Searching for the best lower bound from a fixed number of operators: the out-of-plane π and unpaired electrons of the carbon dioxide anion

The carbon dioxide anion (CO₂⁻, SMILES O=[C][O-], with its heavy atoms numbered from the left). Bond lengths in Å: O1–C, C–O3 1.25. We keep 5 electrons in 4 localized ROHF/6-31G* orbitals of the doublet, and freeze the other 18. Filled in the mean field: 1 = π(O1–C), 2 = π(C–O3). Half filled: 3 = σ*(O1–C–O3). Empty: 4 = π*(O1–C–O3).

Let a_p and b_p remove an up and a down electron from orbital p, and E_pq = a_p†a_q + b_p†b_q. Then H = Σ h_pq E_pq + ½ Σ (pq|rs) (E_pq E_rs − δ_qr E_ps) is defined by these rounded integrals, with h_pq = h_qp and (pq|rs) = (qp|rs) = (rs|pq). Any others are set to zero. That can drop small repulsion integrals, apart from their mean field, which we add to h. With that and the rounding, this H is only a model of the active space. Energies are in millihartree.
h11 = −1797, h22 = −1797, h33 = −1596, h44 = −1481, h12 = −68, h14 = 22, h24 = 22
(11|11) = 652, (11|22) = 267, (11|33) = 381, (11|44) = 442, (22|22) = 652, (22|33) = 381, (22|44) = 442, (33|33) = 528, (33|44) = 469, (44|44) = 536
(12|12) = 9, (13|13) = 10, (14|14) = 97, (23|23) = 10, (24|24) = 97, (34|34) = 36
(11|12) = −9, (11|14) = 117, (11|24) = −63, (22|12) = −9, (22|14) = −63, (22|24) = 117, (33|12) = 16, (33|14) = −39, (33|24) = −39, (44|12) = 18, (44|14) = −39, (44|24) = −39
(12|14) = −21, (12|24) = −21, (13|23) = 3, (13|34) = −10, (14|24) = 2, (23|34) = −10

E₀ is the lowest energy of this finite-basis H for N↑ = 3 up and N↓ = 2 down electrons. Write u_p = a_p†a_p and d_p = b_p†b_p for the occupations. ⟨H⟩ is linear in the moments, the expectation values of normal-ordered products, which make up the reduced density matrices (RDMs). As H is real, we can take the state to be real, so that a product and its adjoint have the same moment. Minimizing ⟨H⟩ over all values of the moments that meet a chosen set of necessary conditions is a semidefinite program, and gives a lower bound (the variational 2-RDM method, or bootstrap).

The N-representability conditions that we impose are:
- Sum rules: ⟨(N↑ − 3)X⟩ = ⟨(N↓ − 2)X⟩ = 0, where X is 1, a_p†a_q or b_p†b_q.
- Box bounds: a product of occupations has a moment between 0 and 1, and any other moment is within ±0.5.
- ⟨A†A⟩ ≥ 0 for each single operator A that is a product of one or two creators or annihilators.
- The square O†O has ⟨O†O⟩ ≥ 0 for every real combination O of the operators in a chosen basis, so that their moment matrix ⟨A†B⟩ is positive semidefinite. It has a block for each way of changing N↑ and N↓: a†a (with b†b and 1), a†b, b†a, aa, ba, bb, a†a†, a†b†, b†b†, a, b, a† and b†. Complete blocks give the P (pair), Q (hole pair) and G (particle–hole) conditions.

This H is small enough to diagonalize, so we do that first. To make a trial state, we take the main kets of the exact lowest state, and optimize and round their amplitudes. This trial state, which we don't normalize, gives an upper bound. In its kets, pq creates the singlet pair a_p†b_q† + a_q†b_p†, pp creates a_p†b_p†, and a lone p creates a_p†.
ψ = 200|11 22 3⟩ − 17|11 44 3⟩ − 17|22 44 3⟩ + 5|11 23 4⟩ + 5|13 22 4⟩ − |11 24 3⟩ − |14 22 3⟩
Its energy is U ≈ −4943.076, and its correlation energy, counted from its first ket, is 17.1. The orbitals hold 1.98, 1.98, 1.00 and 0.03 electrons, each rounded separately. By the gap we mean U minus the lower bound, and by a gain or loss a rise or fall of the lower bound. We also solve with complete blocks beforehand, and use that bound and E₀ to judge our progress and decide when to stop.

We start with the operators that act only within orbitals {1, 4}:
Block a†a: 1, u1, a1†a4, a4†a1, u4, d1, b1†b4, b4†b1, d4
Block a†b: a1†b1, a1†b4, a4†b1, a4†b4
Block b†a: b1†a1, b1†a4, b4†a1, b4†a4
Block aa: a4a1
Block ba: b1a1, b4a1, b1a4, b4a4
Block bb: b4b1
Block a†a†: a1†a4†
Block a†b†: a1†b1†, a1†b4†, a4†b1†, a4†b4†
Block b†b†: b1†b4†
Block a: a1, a4
Block b: b1, b4
Block a†: a1†, a4†
Block b†: b1†, b4†
The bound is then −6299.

We may add 15 operators, and want the smallest gap. We first choose them greedily. At each step we look for single operators or small groups that would rule out the current minimizer, and shortlist them, mainly by cheap estimates that use ψ. We try each candidate by solving again, and keep the one that raises the bound most per operator. Those that we show or work through are picked afterwards: the winner, and a sample that favours large gains and violations. Choices are made before rounding, and ties or very near ties are broken arbitrarily. Gains, losses and computed bounds follow from the rounded gaps, so a very small gain or loss shows as zero. Moments, matrix entries, weights and other diagnostics are each rounded from unrounded values, so they can disagree in the last digits, or show as zero when small. Numbers are computed in floating point unless they are called proved. Proved bounds are rounded outwards, and the windows between them come from the printed numbers, as do percentages. By the minimizer we mean the optimal moments, taken near their analytic centre if they aren't unique.

In tables, O combines the new operators, and perhaps some already in the basis, so that its square has a negative average at the minimizer.

Steps 1 to 3, showing only what we keep:
step | gap | add | O | ⟨O†O⟩ | in ψ | gain
1 | 1356 | a2†b2, a2†b4 | a2†b2 − a2†b4 − 0.8 a4†b4 | −3.3 | <0.01 | 458
2 | 898 | a4†b2 | a1†b4 + a2†b2 − 0.7 a4†b2 | −0.91 | 0.45 | 155
3 | 743 | a2†b1 | a1†b1 + a2†b1 | −1.0 | 0.01 | 136

The dual solution is a certificate: it writes ⟨H⟩ as the bound plus nonnegative terms, such as weighted squares. A term's slack is its value in ψ, so the slacks add up to the gap and show where the bound, or ψ, falls short. In a tight certificate, an operator's square can therefore have a large weight only if the operator nearly annihilates ψ. A certificate's split into squares isn't unique, so squares that we quote in different places can come from different splits.

Step 4. The gap is 607. We try 45 candidates, and show 8.
Slack in each block or other part of the certificate, leaving out any that rounds to zero: box bounds 500, single operators 4, a†b 103.
The off-diagonal moments that lower the minimizer's energy most, relative to ψ, are ⟨d2a2†a4⟩ = −0.39 (−0.03 in ψ; coefficient 234 in ⟨H⟩, counting every term with this moment), ⟨u2b2†b4⟩ = −0.31 (0.00 in ψ; coefficient 234 in ⟨H⟩), ⟨a1†a2⟩ = 0.5 (0.00 in ψ; coefficient −136 in ⟨H⟩) and ⟨d2a1†a4⟩ = 0.49 (−0.03 in ψ; coefficient −126 in ⟨H⟩).
add | O | ⟨O†O⟩ | in ψ | gain
b1†b2 | b1†b2 + b1†b4 | −0.82 | 0.015 | 48
b2†b1 | a1†a4 − b2†b1 | −1.0 | 0.02 | 75
b4†b2 | u1 − 0.6 b4†b2 − 0.9 | −0.47 | 0.37 | 40
a1†b2 | a1†b2 + a1†b4 | −1.4 | 0.02 | 121
a1†b3, a3†b4, a4†b3 | a1†b3 + a3†b4 − a4†b3 | −3.0 | 0 | 70
a3†b3 | a3†b3 − 0.7 a1†b1 + 0.7 a1†b4 | −1.4 | <0.01 | 99
a3†b3† | a1†b4† − a3†b3† | −1.0 | <0.01 | 63
b2† | b2† + 0.9 b1† | −0.78 | 0.015 | 26
We keep a1†b2, which moves an electron from π(C–O3) to π(O1–C) and flips its spin. Since a1†b2 puts an electron into the nearly full π(O1–C), it nearly annihilates ψ, and its square averages to only 0.0080 there. The new certificate has a1†b2 in the square of a1†b2 + 0.11 a2†b2 + 0.09 a1†b4 + 0.09 a4†b2 + …, with weight 256, and its cross terms with a1†b2 supply −48 of the coefficient −126 of ⟨u1b2†b4⟩ in ⟨H⟩.

Step 5. The gap is 486. We try 43 candidates, and show 11.
(a) The minimizer has ⟨a1†b3†b1a3⟩ = −0.5 (0.00 in ψ; coefficient 20 in ⟨H⟩) and ⟨a1†b3†b4a3⟩ = 0.5 (0.00 in ψ; coefficient −20 in ⟨H⟩). For A = a3†b3, B = a1†b1 and C = a1†b4,
⟨A†A⟩ = ⟨d3⟩ − ⟨u3d3⟩ = 0
⟨A†B⟩ = −⟨a1†b3†b1a3⟩ = 0.5, ⟨B†B⟩ = ⟨d1⟩ − ⟨u1d1⟩ = 0.02
⟨A†C⟩ = −⟨a1†b3†b4a3⟩ = −0.5, ⟨B†C⟩ = ⟨b1†b4⟩ − ⟨u1b1†b4⟩ = 0.02, ⟨C†C⟩ = ⟨d4⟩ − ⟨u1d4⟩ = 0.01
So O = A − 0.7B + 0.7C has ⟨O†O⟩ = −1.4, against less than 0.01 in ψ.
Adding a3†b3 would constrain ⟨a3†b4†b3a4⟩, ⟨a1†b3†b1a3⟩, ⟨a2†b3†b2a3⟩, ⟨a1†b3†b4a3⟩ and 5 more, whose box-bound terms have slack 36 + 10 + 10 + 10 + 35 = 101. It gains 102.
(b) The minimizer has ⟨d1b2†b4⟩ = 0.5 (0.00 in ψ; coefficient −84 in ⟨H⟩), ⟨d1d2⟩ = 0.92 and ⟨d1d4⟩ = 0. For O = b4b1 − 0.4 b2b1,
⟨O†O⟩ = ⟨d1d4⟩ + 0.16⟨d1d2⟩ − 0.8⟨d1b2†b4⟩ = 0.00 + 0.15 − 0.40 = −0.25, against 0.17 in ψ.
Adding b2b1 would constrain ⟨d1b2†b4⟩, whose box-bound term has slack 5. It gains 6.
(c) The minimizer has ⟨a3†b3†b1a4⟩ = 0.5 (0.00 in ψ; coefficient −20 in ⟨H⟩), ⟨u3⟩ = 1, ⟨u4⟩ = 0.21, ⟨d1⟩ = 0.92, ⟨d3⟩ = 0, ⟨u3d3⟩ = 0 and ⟨u4d1⟩ = 0.14. For O = a3†b3† − a4†b1†,
⟨O†O⟩ = [1 − ⟨u3⟩ − ⟨d3⟩ + ⟨u3d3⟩] + [1 − ⟨u4⟩ − ⟨d1⟩ + ⟨u4d1⟩] − 2⟨a3†b3†b1a4⟩ = 0.00 + 0.01 − 1.00 = −0.99, against less than 0.01 in ψ.
Adding a3†b3† would constrain ⟨a3†b3†b4a4⟩, ⟨a1†b1†b3a3⟩, ⟨a1†b4†b3a3⟩ and ⟨a3†b3†b1a4⟩, whose box-bound terms have slack 36 + 10 + 10 + 10 = 66. It gains 63.
Gains from other candidates: a1†a2 → 11; a2†a1 → 8; u3 → 10; b2†a4 → 3; a2a1 → 3; b3a2, b4a3 and b3a4 → 105; b3a3 → 65; b2† → 43.
We keep a3†b3, which flips the spin in σ*(O1–C–O3). To see why a3†b3 and a4†b2 go together, note that a3†b3|11 23 4⟩ = −a4†b2|11 22 3⟩. These kets have amplitudes 5 and 200 in ψ, so they cancel in a3†b3 + 0.025 a4†b2. Its square averages to 0.00061 in ψ, against 0.0012 for a3†b3 alone. The new certificate has a3†b3 in the square of a3†b3 − 0.08 a4†b4 + 0.021 a4†b2 + …, with weight 475, and its cross terms with a3†b3 supply all of the coefficient 72 of ⟨a3†b4†b3a4⟩ in ⟨H⟩.

Step 6. The gap is 384. We try 41 candidates, and show 7.
Slack by part: box bounds 271, single operators 3, a†b 109, a†b† 1.
Terms with most slack, taking at most one from each block: the square of a2†b2 − 0.69 a4†b2 + 0.49 a2†b4 − 0.34 a1†b2 + … with weight 160 has 63; 114(0.5 − ⟨d3a2†a4⟩) has 57; 88(0.5 − ⟨u2b1†b2⟩) has 44.
Off the diagonal, the energy is lowered most by ⟨d2a2†a4⟩ = −0.37 (−0.03 in ψ; coefficient 234 in ⟨H⟩), ⟨b1†b2⟩ = 0.49 (0.00 in ψ; coefficient −136 in ⟨H⟩), ⟨u1a2†a4⟩ = 0.5 (−0.03 in ψ; coefficient −84 in ⟨H⟩) and ⟨d1b2†b4⟩ = 0.5 (0.00 in ψ; coefficient −84 in ⟨H⟩).
The minimizer has ⟨a1†a2⟩ = 0.30 (0.00 in ψ; coefficient −136 in ⟨H⟩), ⟨u2⟩ = 0.82 (0.99 in ψ), ⟨u1⟩ = 0.97, ⟨u1d1⟩ = 0.90, ⟨u2d1⟩ = 0.80 and ⟨d1a1†a2⟩ = 0.04. For O = b1†a2 − 0.9 b1†a1,
⟨O†O⟩ = [⟨u2⟩ − ⟨u2d1⟩] + 0.81[⟨u1⟩ − ⟨u1d1⟩] − 1.8[⟨a1†a2⟩ − ⟨d1a1†a2⟩] = 0.02 + 0.06 − 0.47 = −0.39, against 0.008 in ψ.
Adding b1†a2 gains 4.
Other candidates:
add | O | ⟨O†O⟩ | in ψ | gain
b2†a1 | b2†a1 + 0.9 b1†a1 | −0.85 | 0.009 | 49
b3a3 | b3a3 − 0.7 b4a1 + 0.7 b4a4 | −1.3 | 0.01 | 65
a1†a2† | a1†a2† − a1†a4† | −0.58 | 0 | 7
a2†b2† | a2†b2† − 0.7 a4†b1† + 0.3 a4†b4† | −0.17 | 0.044 | 34
a3†b3† | a3†b3† − a4†b1† | −1.0 | <0.01 | 63
b2† | b2† + 0.9 b1† | −0.82 | 0.015 | 42
We keep b3a3, which takes a pair from σ*(O1–C–O3).

Step 7. The gap is 319. We try 42 candidates, and show 12.
(a) The minimizer has ⟨d1b2†b4⟩ = 0.5 (0.00 in ψ; coefficient −84 in ⟨H⟩), ⟨d2⟩ = 1.00, ⟨d4⟩ = 0.08, ⟨d1d2⟩ = 0.92, ⟨d1d4⟩ = 0 and ⟨b2†b4⟩ = 0. For O = b1†b2 + b1†b4,
⟨O†O⟩ = [⟨d2⟩ − ⟨d1d2⟩] + [⟨d4⟩ − ⟨d1d4⟩] + 2[⟨b2†b4⟩ − ⟨d1b2†b4⟩] = 0.08 + 0.08 − 1.00 = −0.84, against 0.015 in ψ.
Adding b1†b2 would constrain ⟨u1b1†b2⟩ and ⟨d1b2†b4⟩, whose box-bound terms have slack 7 + 5 = 12. It gains 26.
(b) The minimizer has ⟨u1b1†b2⟩ = 0.5 (0.00 in ψ; coefficient −18 in ⟨H⟩), ⟨u1⟩ = 0.97, ⟨u1d1⟩ = 0.90 and ⟨u1d2⟩ = 0.97. For O = b2†a1 + 0.9 b1†a1,
⟨O†O⟩ = [⟨u1⟩ − ⟨u1d2⟩] + 0.81[⟨u1⟩ − ⟨u1d1⟩] − 1.8⟨u1b1†b2⟩ = 0.00 + 0.06 − 0.90 = −0.84, against 0.009 in ψ.
Adding b2†a1 would constrain ⟨u1b1†b2⟩, whose box-bound term has slack 7. It gains 49.
(c) The minimizer has ⟨d2a2†a4⟩ = −0.37 (−0.03 in ψ; coefficient 234 in ⟨H⟩), ⟨a2†a4⟩ = 0.21 (−0.03 in ψ; coefficient 44 in ⟨H⟩), ⟨u2⟩ = 0.82, ⟨u4⟩ = 0.21, ⟨u2d2⟩ = 0.82 and ⟨u4d2⟩ = 0.21. For O = a2†b2† + a4†b2†,
⟨O†O⟩ = [1 − ⟨u2⟩ − ⟨d2⟩ + ⟨u2d2⟩] + [1 − ⟨u4⟩ − ⟨d2⟩ + ⟨u4d2⟩] + 2[⟨d2a2†a4⟩ − ⟨a2†a4⟩] = 0.00 + 0.00 − 1.16 = −1.16, against 0.01 in ψ.
Adding a2†b2† and a4†b2† gains 158, and separately they gain 35 and 3.
Gains from other candidates: u2 → 10; a4†a2 → 10; b2†b1 → 59; b1†a2 and b2†a2 → 57; b2a2 → 11; b2a4 → 11; a2†b4† → 3; a4†b2† → 3; b2† → 42.
We keep a2†b2† and a4†b2†. Note that a2†b2†|11 44 3⟩ = a4†b4†|11 22 3⟩. These kets have amplitudes −17 and 200 in ψ, so they cancel in a2†b2† + 0.085 a4†b4†. Its square averages to 0 in ψ, against 0.0071 for a2†b2† alone. The new certificate has a2†b2† in the square of a2†b2† − 0.4 a1†b4† + 0.27 a4†b2† + 0.11 a4†b4† + …, with weight 514, and its cross terms with a2†b2† supply 113 of the coefficient 194 of ⟨a2†b2†b4a4⟩ in ⟨H⟩.

Steps 8 to 13, showing only what we keep:
step | gap | add | O | ⟨O†O⟩ | in ψ | gain
8 | 160.5 | b1†b2 | b1†b2 + b1†b4 | −1.0 | 0.01 | 63.1
9 | 97.4 | a3†b3† | a3†b3† − a4†b2† | −1.0 | <0.01 | 20.6
10 | 76.8 | a2†a4 | a2†a4 − 0.8 u1 + 0.7 | −0.54 | 0.028 | 19.7
11 | 57.1 | a2†a1 | a2†a1 + a2†a4 | −0.91 | 0.016 | 16.1
12 | 41.0 | d2 | b1†b4 − 0.8 d2 + 0.6 u1 | −0.73 | 0.052 | 16.6
13 | 24.42 | a2†b4† | a2†b4† − a3†b3† | −1.0 | <0.01 | 10.69

With 15 operators added, the bound is −4956.81 and the gap is 13.73.

Later choices can make earlier ones redundant, so we next try swaps. We take out each of the added operators in turn, try up to 20 likely others in its place, and list the best of them. For up to seven rounds we make the best swap, unless it gains very little. After the first round, a table may show only the best swap and a random sample of the others.

Swap 1. The gap is 13.73.
Slack by part: box bounds 11.0, a†a 0.8, a†b 1.8, ba 0.1.
take out | gap without it | put in | gap then
a2†a1 | 26.44 | u2 | 12.99
a2†a4 | 38.2 | a2†b1† | 23.79
b1†b2 | 77.5 | b2†b1 | 16.29
d2 | 30.2 | d3 | 13.73
a1†b2 | 36.2 | b2†b4 | 11.48
a2†b1 | 65.2 | a2†b1† | 11.89
a2†b2 | 97.7 | a2†b1† | 48.9
a2†b4 | 51.7 | a2†b1† | 20.40
a3†b3 | 114.8 | b3†a3 | 69.7
a4†b2 | 27.75 | b2a1 | 18.75
b3a3 | 18.86 | b2†b1 | 12.30
a2†b2† | 46.5 | b2†b1 | 31.9
a2†b4† | 24.42 | b4a2 | 14.43
a3†b3† | 44.2 | b2a4 | 29.25
a4†b2† | 29.45 | b2a4 | 14.66
Without a1†b2, the minimizer has ⟨u1b2†b4⟩ = 0.5 (0.00 in ψ; coefficient −126 in ⟨H⟩), ⟨u1⟩ = 0.99, ⟨d4⟩ = 0.02, ⟨d2d4⟩ = 0.01 and ⟨b2†b4⟩ = −0.03. For O = b2†b4 − 0.8 u1 + 0.6,
⟨O†O⟩ = [⟨d4⟩ − ⟨d2d4⟩] + 0.64⟨u1⟩ + 0.36 − 1.6⟨u1b2†b4⟩ + 1.2⟨b2†b4⟩ − 0.96⟨u1⟩ = 0.01 + 0.63 + 0.36 − 0.80 − 0.04 − 0.95 = −0.79, against 0.051 in ψ.
We swap a1†b2 for b2†b4.

Swap 2. The gap is 11.48.
Terms with most slack: 6.0(0.5 + ⟨a1†b3†b2a3⟩) has 3.0; 6.0(0.5 + ⟨a1†b2†b3a3⟩) has 3.0; 6.0(0.5 + ⟨a2†b1†b3a3⟩) has 3.0.
take out | gap without it | put in | gap then
a2†a4 | 36.2 | a2†b1† | 21.64
b2†b4 | 36.2 | a1†b2† | 12.58
a2†b1 | 62.9 | a2†b1† | 9.86
a2†b4 | 48.7 | a2†b1† | 18.47
a2†b2† | 69.2 | b2a2 | 39.9
a3†b3† | 41.9 | b4a2 | 32.0
Without a2†b1, the minimizer has ⟨a2†b1†b3a3⟩ = −0.5 (0.00 in ψ; coefficient 6 in ⟨H⟩), ⟨u2⟩ = 0.99, ⟨u3⟩ = 1.00, ⟨d1⟩ = 0.99, ⟨d3⟩ = 0.00, ⟨u2d1⟩ = 0.98 and ⟨u3d3⟩ = 0.00. For O = a2†b1† + a3†b3†,
⟨O†O⟩ = [1 − ⟨u2⟩ − ⟨d1⟩ + ⟨u2d1⟩] + [1 − ⟨u3⟩ − ⟨d3⟩ + ⟨u3d3⟩] + 2⟨a2†b1†b3a3⟩ = 0.00 + 0.00 − 1.00 = −1.00, against 0 in ψ.
We swap a2†b1 for a2†b1†.

Swap 3. The gap is 9.86.
Slack by part: box bounds 9.0, single operators 0.1, a†a 0.6, a†b 0.1, ba 0.1.
Off the diagonal, the energy is lowered most by ⟨a1†b3†b2a3⟩ = −0.5 (0.00 in ψ; coefficient 6 in ⟨H⟩), ⟨a2†b3†b1a3⟩ = −0.5 (0.00 in ψ; coefficient 6 in ⟨H⟩) and ⟨a1†b2†b3a3⟩ = −0.5 (0.00 in ψ; coefficient 6 in ⟨H⟩).
take out | gap without it | put in | gap then
a2†a1 | 47.7 | a1†b2† | 19.67
a2†a4 | 24.66 | u2 | 11.06
b1†b2 | 65.1 | b2†b1 | 10.32
d2 | 71.9 | d3 | 9.86
b2†b4 | 34.2 | a1†b2† | 11.82
a2†b2 | 28.94 | a1†b2† | 16.78
a2†b4 | 21.62 | a2†b1 | 18.47
a3†b3 | 104.9 | b3†a3 | 57.8
a4†b2 | 20.48 | a1†b2† | 17.40
b3a3 | 15.23 | a1†b2† | 12.03
a2†b1† | 62.9 | a2†b1 | 11.48
a2†b2† | 80.7 | u2 | 49.3
a2†b4† | 44.2 | a2†b1 | 16.94
a3†b3† | 43.3 | b4a2 | 33.3
a4†b2† | 28.04 | b2a4 | 17.88
These swaps would gain very little, if anything, so we stop.

A greedy search favours the blocks that it has already opened. So for each block that lacks more than 4 operators at the start, we also try filling it first, and using the others only once it stops gaining. In both stages we undo any last steps that gain little per operator. These are the operators picked, with the gap after each:
Block a†a first: a2†a4 → 1199; b2†b4 → 978; d2 → 785; u2 → 593; b2†b1 → 473; a2†a1 → 344; b4†b2 → 261.7; a4†a2 → 227.1; a3†a4 and b4†b3 → 191.2; b3†b4 → 155.7; a1†a3, a3†a2 and b1†b3 → 92.9; b2†b3 → 70.0.
Block a†b first: a2†b2 and a2†b4 → 898; a4†b2 → 743; a2†b1 → 607; a1†b2 → 486; a3†b3 → 384; a3†b4 and a4†b3 → 348; a2†b3 → 279.5; a1†b3, a3†b1 and a3†b2 → 204.2; a2†a4 → 119.8; b2†b1 → 55.0; d2 → 31.7.
Block b†a first: b2†a2 and b2†a4 → 907; b1†a2 → 818; b2†a1 → 742; b3†a3 → 692; b4†a2 → 632; b1†a3, b2†a3, b3†a1 and b3†a4 → 600; b4†a3 → 535; b3†a2 → 519; a2†b2† → 371; a2†b4† → 243.7; a4†b2† → 188.5.
Block aa first: a2a1 → 1311; a4a2 → 1308; a3a2 and a4a3 → 1265; a2†b2 and a2†b4 → 868; a4†b2 → 725; a2†b1 → 593; a1†b2 → 481; a3†b3 → 379; b3a3 → 314; a2†b2† and a4†b2† → 150.9; b1†b2 → 88.3; d2 → 66.0.
Block ba first: b2a2 → 1226; b4a2 and b2a4 → 917; b2a1 and b1a2 → 691; b3a3 → 589; b3a2, b2a3, b4a3 and b3a4 → 434; b3a1 → 416; b1a3 → 392; a2†a4 → 267.1; u2 and b2†b4 → 180.9.
Block bb first: b2b1 → 1344; b3b2 and b4b3 → 1298; a2†b2 and a2†b4 → 877; a4†b2 → 725; a2†b1 → 589; a1†b2 → 473; a3†b3 → 372; b3a3 → 306; a2†b2† and a4†b2† → 148.5; b2a4 → 90.1; a2†a4 → 69.2; d2 → 53.1.
Block a†a† first: we find no operator or small group in it that is worth adding.
Block a†b† first: a2†b2† → 1217; a2†b4† and a4†b2† → 575; a2†b1† → 471; a1†b2† → 369; a3†b3† → 272.0; a1†b3†, a2†b3†, a3†b1† and a3†b2† → 142.2; a4†b3† → 121.8; a3†b4† → 81.6; a2†a4 → 65.2; b1†b2 → 49.3; a3†b3 → 33.7.
Block b†b† first: b2†b3† and b3†b4† → 1344; b1†b2† → 1298; a2†b2 and a2†b4 → 877; a4†b2 → 725; a2†b1 → 589; a1†b2 → 473; a3†b3 → 372; b3a3 → 306; a2†b2† and a4†b2† → 148.5; b2a4 → 90.1; a2†a4 → 69.2; d2 → 53.1.
We also try a beam search, with a tighter shortlist. It extends each basis by only its most promising candidates, and keeps the best four such bases of each size, counting those with equal gaps as one. It picks these, with the gap after each: a2†b2† → 1217; a2†b4† and a4†b2† → 575; a3†b3 → 509; a1†b2†, a2†b1† and a3†b3† → 206.3; a2†b4 → 142.5; b2†b1 → 82.8; b2†b4 → 62.0; a1†a2 → 48.4; u2 → 34.1; a4†b2 → 21.76; a2†b2 → 11.75; b3a3 → 6.44.

We can also work downwards, by completing blocks and then repeatedly dropping the new operators that the certificate needs least, until few enough are left:
blocks completed | new operators | gap with them all | left after pruning | gap
a†a | 24 | 7.72 | a1†a2, a1†a3, u2, a2†a3, a2†a4, a3†a4, a4†a2, b2†b1, d2, b2†b4, b3†b1, b3†b2, b3†b4, b4†b2, b4†b3 | 72.7
all | 100 | 0.052 | b1†b2, b4†b2, a1†b2, a2†b1, a2†b2, a2†b4, a3†b3, a3†b4, a4†b2, a2†b1†, a2†b2†, a3†b1†, a3†b2†, a4†b2†, a4†b3† | 135.5

The best choice that we kept is a1†a2, u2, b2†b1, b2†b4, a2†b2, a2†b4, a3†b3, a4†b2, b3a3, a1†b2†, a2†b1†, a2†b2†, a2†b4†, a3†b3† and a4†b2†, with a gap of 6.44 against the greedy 13.73. It has 9 operators in common with the greedy choice.

Completing every block, which gives all of P, Q and G, would leave a gap of 0.052. Adding the T1 and T2 conditions as well, ⟨O†O + OO†⟩ ≥ 0 for every cubic O, would leave 0.052.

The sum-of-squares certificate for the conditions that we chose, rounded to rational numbers and verified in exact arithmetic, proves E₀ ≥ −4949.52. These are some of its main squares:
weight | operator | slack
613 | a2†b4 + 0.25 a2†b2 − 0.09 a4†b2 + 0.09 a1†b4 + … | 0.004
542 | a1†b1† + 0.32 a4†b1† + 0.22 a1†b4† + 0.11 a2†b2† + … | 0.002
541 | a1†b4 − 0.09 a4†b1 − 0.08 a2†b2 + 0.05 a1†b1 + … | 0.02
484 | a2†b2† + 0.54 a2†b4† + 0.29 a4†b2† − 0.13 a2†b1† + … | 0.01
128 | u1 + 0.65 u2 + 0.62 d4 − 1.2 + … | 0.1
58 | b2†b1 − 0.82 a1†a2 + 0.81 d4 − 1.47 + … | 0.2
Note that a2†b4|11 44 3⟩ = −a4†b2|11 22 3⟩. These kets have amplitudes −17 and 200 in ψ, so they cancel in a2†b4 − 0.085 a4†b2. Its square averages to less than 0.000001 in ψ, against 0.0071 for a2†b4 alone.

With the trial state, we have proved −4949.52 ≤ E₀ ≤ −4943.07, a window of 6.45, or 38% of ψ's correlation energy. Our earlier diagonalization gave E₀ ≈ −4943.13, so the lower bound is off by 6.39 and the upper by 0.06.